Lattice gas on the ruby lattice, with a hard core, V₃ and V₄

The infinite ruby lattice has sites (−1,−1), (2,−1), (1,1), (3,1), (−1,2), (1,3), repeated with periods (5,0) and (0,5), with metric R² = x² + xy + y². Each site has an occupation n = 0 or 1, and H = Σ V nᵢnⱼ, counting each pair once, with couplings labelled by symmetry class. No two particles may form a pair of class 1 or 2.

class | R² | example | pairs per site
1 | 3 | (2,−1) to (1,1) | 1
2 | 4 | (1,1) to (3,1) | 1
3 | 7 | (4,−1) to (1,1) | 1
4 | 9 | (−2,1) to (1,1) | 1

Bound the least energy per site E₀ at each density θ from 0 to close packing, for (V₃, V₄) = (3, −1) and (10, −7).

With spatial averages θ = ⟨n⟩ and P = ⟨nᵢnⱼ⟩, the energy per site is E = V₃P₃ + V₄P₄. An inequality that holds in every state of a small cluster can be averaged over all the cluster's symmetry images. That makes it a linear constraint on these moments in any configuration, periodic or not. Below, a, b, c, … are the values on a cluster's sites, in order, and brackets give the classes of their pairs. Coexisting domains of two structures attain the chord between their points (θ, E). Kanamori's method proves a chord to be E₀ by writing E minus the chord as a sum of nonnegative terms.

For (3, −1), E = 3P₃ − P₄. A search of periodic cells suggests these structures, with moments (θ, P₃, P₄):
I: the empty lattice; (0, 0, 0); E = 0
II: particles only where 4x − y ≡ 2, 14 mod 15 (18-site cell); (1/6, 0, 1/6); E = −1/6
III: particles only at (1,−2), (1,1), (2,4), with periods (5,0), (−5,10) (12-site cell); (1/4, 0, 1/12); E = −1/12
IV: particles only where 4x − y ≡ 1, 9, 12, 13 mod 15 (18-site cell); (1/3, 1/6, 1/3); E = 1/6

On the pair a (−2,1), b (1,1) [in class 4], L₁ = ⟨a(1−b)⟩ = θ − P₄ ≥ 0.
Chord I–II is exact, as E + θ = L₁ + 3P₃ ≥ 0.
On the 4-site cluster a (1,−2), b (4,−1), c (1,1), d (3,1) [bd, cd excluded; bc in class 3; ac in 4; ab in a further class 6, with R² = 13; ad in a further class 7, with R² = 19], the integer N = b+c+d−a has ⟨N⟩ = 2θ and ⟨N²⟩ = 4θ + 2P₃ − 2P₄ − 2P₆ − 2P₇, so N(N−1) ≥ 0 gives θ + P₃ − P₄ − P₆ − P₇ ≥ 0. On a (4,−1), b (1,1), c (3,1), d (−1,2), e (1,3), f (2,4) [ac, bc, bd, be, ce, ef excluded; ab, cf, de in 3; ae, bf, cd in 6; ad, af, df in 7], N = a+b+c+d+e+f has ⟨N⟩ = 6θ and ⟨N²⟩ = 6θ + 6P₃ + 6P₆ + 6P₇, so (N−1)(N−2) ≥ 0 gives 1 − 6θ + 3P₃ + 3P₆ + 3P₇ ≥ 0. Adding these two with weights 3 and 1 cancels P₆ and P₇ and leaves L₂ = 1 − 3θ + 6P₃ − 3P₄ ≥ 0.
Chord II–III is exact, as E − (θ − 1/3) = (1/3)L₂ + P₃ ≥ 0.
On the rectangle a (2,−1), b (4,−1), c (1,1), d (3,1) [ab, ac, bd, cd excluded; ad, bc in 3], N = a+b+c+d has ⟨N⟩ = 4θ and ⟨N²⟩ = 4θ + 4P₃, so (N−1)(N−2) ≥ 0 gives L₃ = 1 − 4θ + 2P₃ ≥ 0.
Chord III–IV is exact, as E − (3θ − 5/6) = (1/3)L₂ + (1/2)L₃ ≥ 0.
On (1,1), (3,1), (1,3) [all pairs excluded], only one particle fits, so L₄ = 1 − 3θ ≥ 0.
Also 1/3 − θ = (1/3)L₄, so IV is close-packed.

So at chemical potential μ the ground state has θ = 1/6 for −1 < μ < 1 and θ = 1/4 for 1 < μ < 3. A linear program at fixed θ also bounds E₀, starting from the range that the one-site moment leaves each term alone (Fréchet's inequalities). The table gives its bound at the θ of II, III and IV as larger clusters are admitted, and the worst gap there, relative to |E| = 1/6 of II.

θ | 1/6 | 1/4 | 1/3 | gap
each term alone (Fréchet) | −1/6 | −1/4 | −1/3 | 300%
plus L on ≤ 3 sites | −1/6 | −1/4 | −1/3 | 300%
plus L on ≤ 4 sites | −1/6 | −1/4 | 1/6 | 100%
plus L on ≤ 6 sites | −1/6 | −1/12 | 1/6 | 0

For (10, −7), E = 10P₃ − 7P₄. The candidates are:
I: θ = 0, E = 0
II: θ = 1/6, E = −7/6
IV: θ = 1/3, E = −2/3

Chord I–II is exact, as E + 7θ = 7L₁ + 10P₃ ≥ 0.
Chord II–IV is exact, as E − (3θ − 5/3) = 2L₁ + (5/3)L₂ ≥ 0.
So θ = 1/6 for −7 < μ < 3.

The searches whose results were kept took 0.07 s, with candidate clusters and inequalities already listed.